Order of two Bloch levels at k = (1/2, 0, 0) in a monoclinic lattice with space group P2₁/c

A particle in the infinite continuum has H = −∇² + V, with

V = −0.5 C₁ − 0.6 C₂ − 0.4 C₃
C₁ = cos x
C₂ = sin x sin y
C₃ = cos y cos z

The coordinates are the phases bᵢ·r of the cell's reciprocal basis, so ∇² = ∂x² + 0.5∂x∂z + 0.75∂y² + 2∂z², with energies in units of ħ²b₁²/2m. Reciprocal vectors G = (h, j, l) have integer entries, and |G|² = h² + 0.5hl + 0.75j² + 2l².

At Bloch vector k = (1/2, 0, 0), sector A is even under (x, y, z) → (x, −y + π, z + π), and odd under (−x, y + π, −z + π). Sector B is even under (−x, y + π, −z + π) and (x, −y + π, z + π). Bound their lowest levels, E_A and E_B, and Δ = E_B − E_A.

Bounds are rounded outwards (lower ones down, upper ones up). Percentages, and bounds on Δ for this V, come from the printed numbers.

Term by term V ≥ −(0.5×1 + 0.6×1 + 0.4×1) = −1.5, and subdividing the cell proves V ≥ v = −0.939.

Sector A has symmetrized waves of kinetic energy 0.25, 1, 2.25, …, of which ten are needed.

function | kinetic energy t | mean square
f₁ = sin(x/2) | 0.25 | 1/2
f₂ = cos(x/2) sin y | 1 | 1/4
f₃ = sin(3x/2) | 2.25 | 1/2
f₄ = sin(x/2 − z) cos y | 2.75 | 1/4
f₅ = cos(3x/2) sin y | 3 | 1/4
f₆ = sin(x/2) cos 2y | 3.25 | 1/4
f₇ = sin(x/2 + z) cos y | 3.25 | 1/4
f₈ = cos(x/2 − z) sin 2y | 5 | 1/4
f₉ = sin(3x/2) cos 2y | 5.25 | 1/4
f₁₀ = cos(x/2 + z) sin 2y | 5.5 | 1/4

C₁f₁ = −(1/2) f₁ + (1/2) f₃
C₂f₁ = (1/2) f₂ − (1/2) f₅
C₃f₁ = (1/2) f₄ + (1/2) f₇
Vf₁ = 0.25 f₁ − 0.3 f₂ − 0.25 f₃ − 0.2 f₄ + 0.3 f₅ − 0.2 f₇
C₁f₂ = (1/2) f₂ + (1/2) f₅
C₂f₂ = (1/4) f₁ + (1/4) f₃ − (1/4) f₆ − (1/4) f₉
C₃f₂ = (1/4) f₈ + (1/4) f₁₀
Vf₂ = −0.15 f₁ − 0.25 f₂ − 0.15 f₃ − 0.25 f₅ + 0.15 f₆ − 0.1 f₈ + 0.15 f₉ − 0.1 f₁₀

So f₁ has energy θ = 0.25 + 0.25 = 0.5, and squared couplings (after normalization) w₂ = 0.3²/2 = 0.045, w₃ = 0.25² = 0.0625, w₄ = 0.2²/2 = 0.02, w₅ = 0.3²/2 = 0.045 and w₇ = 0.2²/2 = 0.02. Orthogonal to f₁ and f₂, H ≥ t + v ≥ 2.25 − 0.939 = 1.311. So E = 0.255 is a lower bound if the Schur complement of H − E on f₁ and f₂ is nonnegative. Each other function lowers that by at most the product of its couplings over t + v − E, which leaves 1/2 × [[a, b], [b, c]], with
a = 0.245 − 0.0625/1.056 − 0.02/1.556 − 0.045/1.806 − 0.02/2.056 ≥ 0.1383
c = 0.2475 − 0.0225/1.056 − 0.03125/1.806 − 0.01125/2.056 − 0.005/3.806 − 0.01125/4.056 − 0.005/4.306 ≥ 0.1981
|b| = |−0.15 − 0.0375/1.056 + 0.0375/1.806| ≤ 0.1648
As a > 0 and ac ≥ b², E_A ≥ 0.255. From above, f₁ + u f₂ has energy (0.5 − 0.3 u + 0.375 u²)/(1 + 0.5 u²), and u = 0.81 gives E_A ≤ 0.379.

Sector B starts at t = 0.25, 1, 2.25, …, of which ten are needed.

function | t | mean square
g₁ = cos(x/2) | 0.25 | 1/2
g₂ = sin(x/2) sin y | 1 | 1/4
g₃ = cos(3x/2) | 2.25 | 1/2
g₄ = cos(x/2 − z) cos y | 2.75 | 1/4
g₅ = sin(3x/2) sin y | 3 | 1/4
g₆ = cos(x/2) cos 2y | 3.25 | 1/4
g₇ = cos(x/2 + z) cos y | 3.25 | 1/4
g₈ = sin(x/2 − z) sin 2y | 5 | 1/4
g₉ = cos(3x/2) cos 2y | 5.25 | 1/4
g₁₀ = sin(x/2 + z) sin 2y | 5.5 | 1/4

C₁g₁ = (1/2) g₁ + (1/2) g₃
C₂g₁ = (1/2) g₂ + (1/2) g₅
C₃g₁ = (1/2) g₄ + (1/2) g₇
Vg₁ = −0.25 g₁ − 0.3 g₂ − 0.25 g₃ − 0.2 g₄ − 0.3 g₅ − 0.2 g₇
C₁g₂ = −(1/2) g₂ + (1/2) g₅
C₂g₂ = (1/4) g₁ − (1/4) g₃ − (1/4) g₆ + (1/4) g₉
C₃g₂ = (1/4) g₈ + (1/4) g₁₀
Vg₂ = −0.15 g₁ + 0.25 g₂ + 0.15 g₃ − 0.25 g₅ + 0.15 g₆ − 0.1 g₈ − 0.15 g₉ − 0.1 g₁₀

Here θ = 0.25 − 0.25 = 0, and w₂ = 0.3²/2 = 0.045, w₃ = 0.25² = 0.0625, w₄ = 0.2²/2 = 0.02, w₅ = 0.3²/2 = 0.045 and w₇ = 0.2²/2 = 0.02. Keeping g₁ and g₂, with E = −0.115 below 2.25 − 0.939:
a = 0.115 − 0.0625/1.426 − 0.02/1.926 − 0.045/2.176 − 0.02/2.426 ≥ 0.0318
c = 0.6825 − 0.0225/1.426 − 0.03125/2.176 − 0.01125/2.426 − 0.005/4.176 − 0.01125/4.426 − 0.005/4.676 ≥ 0.6429
|b| = |−0.15 + 0.0375/1.426 − 0.0375/2.176| ≤ 0.141
As a > 0 and ac ≥ b², E_B ≥ −0.115. From above, g₁ + u g₂ has energy (−0.3 u + 0.625 u²)/(1 + 0.5 u²), and u = 0.23 gives E_B ≤ −0.035.

So far −0.494 ≤ Δ ≤ −0.29, which already puts B lower. Now let P project on a sector's n functions of least kinetic energy, listed above or not. Ritz's upper bound ignores the rest. Schur's lower bound keeps the couplings to them, but lowers V to −0.939 among them. Aronszajn's lowers W = V + 0.939 ≥ 0 to WP(PWP)⁻¹PW, and also bounds the second level, which Temple's inequality needs.

sector | n | Ritz (upper) | Schur | Aronszajn | Temple | (upper − best lower)/splitting | time
A | 1 | 0.50 | −0.04 | 0.00 | no bound | 126% | 5 ms
A | 3 | 0.325 | 0.299 | 0.300 | 0.207 | 6.3% | 4 ms
A | 7 | 0.3120 | 0.3076 | 0.3078 | 0.2760 | 1.1% | 4 ms
A | 16 | 0.308374 | 0.308342 | 0.308342 | 0.307876 | 0.0080% | 6 ms
A | 37 | 0.3083475 | 0.3083455 | 0.3083456 | 0.3083016 | 0.00048% | 9 ms
B | 1 | 0.00 | −0.24 | −0.19 | −0.86 | 48% | 5 ms
B | 3 | −0.054 | −0.103 | −0.098 | −0.140 | 11% | 5 ms
B | 7 | −0.08856 | −0.08961 | −0.08955 | −0.09261 | 0.25% | 5 ms
B | 16 | −0.089358 | −0.089436 | −0.089434 | −0.089831 | 0.019% | 6 ms
B | 37 | −0.08942716 | −0.08942788 | −0.08942786 | −0.08943419 | 0.00018% | 11 ms

Hence −0.39777536 ≤ Δ ≤ −0.39777276, and B is lower. Among all the levels at this k (uncertified), E_A is band 2 and E_B is band 1.

First-order perturbation theory gives Δ = −0.5. Second order gives 0.5 − 0.045/0.75 − 0.0625/2 − 0.02/2.5 − 0.045/2.75 − 0.02/3 ≈ 0.3777 for A, which is provably too high, by about 17% of |Δ|. For B it gives 0 − 0.045/0.75 − 0.0625/2 − 0.02/2.5 − 0.045/2.75 − 0.02/3 ≈ −0.1223, which is provably too low, by about 8.3% of |Δ|.

With λV in place of V, second order predicts Δ ≈ −0.5 λ.

λ | predicted | certified Δ
−1 | 0.500 | [0.397, 0.398]
0.25 | −0.125 | [−0.124, −0.123]
0.5 | −0.250 | [−0.238, −0.237]
1 | −0.500 | [−0.398, −0.397]
2 | −1.00 | [−0.476, −0.475]
4 | −2.00 | [−0.461, −0.460]